Building the Kantorovich potential of four electrons on 13 sites of a face-centred cubic lattice

A finite lattice model has four electrons, at most one per site. With coordinates in units of 1/√2, the sites are A (1,0,0), B (0,1,0), C (1,2,0), D (1,1,1), E (3,1,1), F (0,2,1), G (2,2,1), H (1,3,1), J (0,1,2), K (2,1,2), L (4,1,2), M (3,1,3), P (2,1,4). The Coulomb pair energy 100/r is rounded to w = 100, 71, 58, 50, 45, 41, 38, 35, 33, 32 at squared distances r² = 1, 2, 3, 4, 5, 6, 7, 8, 9, 10. The mean occupations are ρ = A 0.45, B 0.5, C 0.3, D 0.15, E 0.2, F 0.3, G 0.15, H 0.15, J 0.4, K 0.25, L 0.5, M 0.35, P 0.3. A plan is a mixture of configurations (lists of occupied sites) with these means, and V is the least mean repulsion of any plan. No quantum state with these occupations has less.

The pair energies are
    B   C   D  E   F   G   H   J   K   L   M   P
A 100  71 100 58  58  58  45  58  58  38  38  33
B     100 100 45 100  58  58  71  50  32  33  32
C         100 58 100 100 100  58  58  38  38  33
D             71 100 100  71 100 100  45  50  45
E                 45 100  50  45 100 100  71  45
F                     71 100 100  58  33  38  38
G                        100  58 100  58  58  45
H                             58  58  38  41  38
J                                 71  35  45  50
K                                     71 100  71
L                                        100  50
M                                            100

Given any potential u on the sites, call a configuration's repulsion minus its sum of u its net energy. If c is the lowest of the 715 net energies, averaging gives V ≥ c + Σ u_i ρ_i. Start from the Fermi–Amaldi potential, 3/4 of Σ_{j≠i} w_ij ρ_j, rounded: u = A 158, B 168, C 186, D 235, E 183, F 189, G 201, H 171, J 162, K 199, L 133, M 162, P 134. The lowest is DEHP, with c = 320 − 235 − 183 − 171 − 134 = −403, so V ≥ −403 + 673.2 = 270.2.

If every lowest configuration has at most k electrons in a set S, but ρ(S) > k, raising u on S by δ gains δ(ρ(S) − k), until a fuller configuration ties. Each step scans many sets for an S with a large gain. It lists the configurations that are lowest, then one that ties with them soonest and its present net energy.
1. S = ABJKL has ρ = 2.1 but gets none from DEHP. BHKL has 3 there, at 307 − 168 − 171 − 199 − 133 = −364, so δ = 39/3 = 13. Now u = (171, 181, 186, 235, 183, 189, 201, 171, 175, 212, 146, 162, 134), c = −403, V ≥ 297.5.
2. S = ABCDJ has ρ = 1.8 but gets 1 from BHKL, DEHP. BDHM has 2 there, at 353 − 181 − 235 − 171 − 162 = −396, so δ = 7. Now u = (178, 188, 193, 242, 183, 189, 201, 171, 182, 212, 146, 162, 134), c = −410, V ≥ 303.1.
3. S = BCF has ρ = 1.1 but gets at most 1 from BDHM, BGJM, BHKL, DEHP. BFKL has 2 there, at 344 − 188 − 189 − 212 − 146 = −391, so δ = 19. Now u = (178, 207, 212, 242, 183, 208, 201, 171, 182, 212, 146, 162, 134), c = −429, V ≥ 305.
4. S = ACDGHJLP has ρ = 2.4 but gets at most 2 from BDHM, BFKL, BGJM, BHKL. ACJM has 3 there, at 308 − 178 − 212 − 182 − 162 = −426, so δ = 3. Now u = (181, 207, 215, 245, 183, 208, 204, 174, 185, 212, 149, 162, 137), c = −435, V ≥ 306.2.
5. S = ABEFJLP has ρ = 2.65 but gets at most 2 from ACJM, BDHM, BGJM, BHKL, CDLP. AFKL has 3 there, at 316 − 181 − 208 − 212 − 149 = −434, so δ = 1. Now u = (182, 208, 215, 245, 184, 209, 204, 174, 186, 212, 150, 162, 138), c = −437, V ≥ 306.85.
6. S = ELM has ρ = 1.05 but gets 1 from ACJM, AFKL, BDEP, BDLP, BGJM, BHKL, CDLP. CEJM has 2 there, at 315 − 215 − 184 − 186 − 162 = −432, so δ = 5. Now u = (182, 208, 215, 245, 189, 209, 204, 174, 186, 212, 155, 167, 138), c = −442, V ≥ 307.1.
7. S = ABCEFGHJLP has ρ = 3.25 but gets 3 from ACJM, AFKL, BDEP, BDLP, BGJM, BHKL, CDLP, CEJM. AEFP has 4 there, at 277 − 182 − 189 − 209 − 138 = −441, so δ = 1. Now u = (183, 209, 216, 245, 190, 210, 205, 175, 187, 212, 156, 167, 139), c = −445, V ≥ 307.35.
8. S = BCF has ρ = 1.1 but gets 1 from ACJM, AEFP, AFKL, BDEP, BDLP, BEHP, BGJL, BGJM, BHKL, CDLP, CEJM. BCKL has 2 there, at 349 − 209 − 216 − 212 − 156 = −444, so δ = 1. Now u = (183, 210, 217, 245, 190, 211, 205, 175, 187, 212, 156, 167, 139), c = −446, V ≥ 307.45.

No set is short now, yet the lowest configurations still can't be mixed into ρ. Maximizing over all potentials at once, a linear program, gives u = (182, 210, 217, 238, 189, 212, 204, 175, 188, 212, 162, 173, 146), c = −452 and V ≥ 307.5. Its lowest configurations do yield a plan, which attains that bound:
probability | configuration | repulsion | sum of u
0.25 | ACJM | 71 + 58 + 38 + 58 + 38 + 45 = 308 | 760
0.15 | BHKL | 58 + 50 + 32 + 58 + 38 + 71 = 307 | 759
0.1 | AEFP | 58 + 58 + 33 + 45 + 45 + 38 = 277 | 729
0.1 | AFKL | 58 + 58 + 38 + 58 + 33 + 71 = 316 | 768
0.1 | BDLP | 100 + 32 + 32 + 45 + 45 + 50 = 304 | 756
0.1 | BGJL | 58 + 71 + 32 + 58 + 58 + 35 = 312 | 764
0.05 | BEFM | 45 + 100 + 33 + 45 + 71 + 38 = 332 | 784
0.05 | BEFP | 45 + 100 + 32 + 45 + 45 + 38 = 305 | 757
0.05 | BGJM | 58 + 71 + 33 + 58 + 58 + 45 = 323 | 775
0.05 | CDLP | 100 + 38 + 33 + 45 + 45 + 50 = 311 | 763
Hence V = 0.25·308 + 0.15·307 + 0.1·277 + 0.1·316 + 0.1·304 + 0.1·312 + 0.05·332 + 0.05·305 + 0.05·323 + 0.05·311 = 307.5, which is 141.21 below the mean field, Σ_{i<j} w_ij ρ_i ρ_j ≈ 448.71. Relative to that 141.21, the gap was 26% initially, 3.1% after step 2, 0.92% after step 4, 0.28% after step 6 and 0.035% after step 8.

A state with this density exceeds V by its mean net energy above c. The next configurations are ACJL (1 above), CEJP (1 above), AFGM (2 above), BCLP (2 above), BEJM (2 above) and BCEP (3 above), which ties with two others. So any state with this density, quantum or classical, whose repulsion is at most 307.6 has at least 90% of its probability on the 15 lowest ones.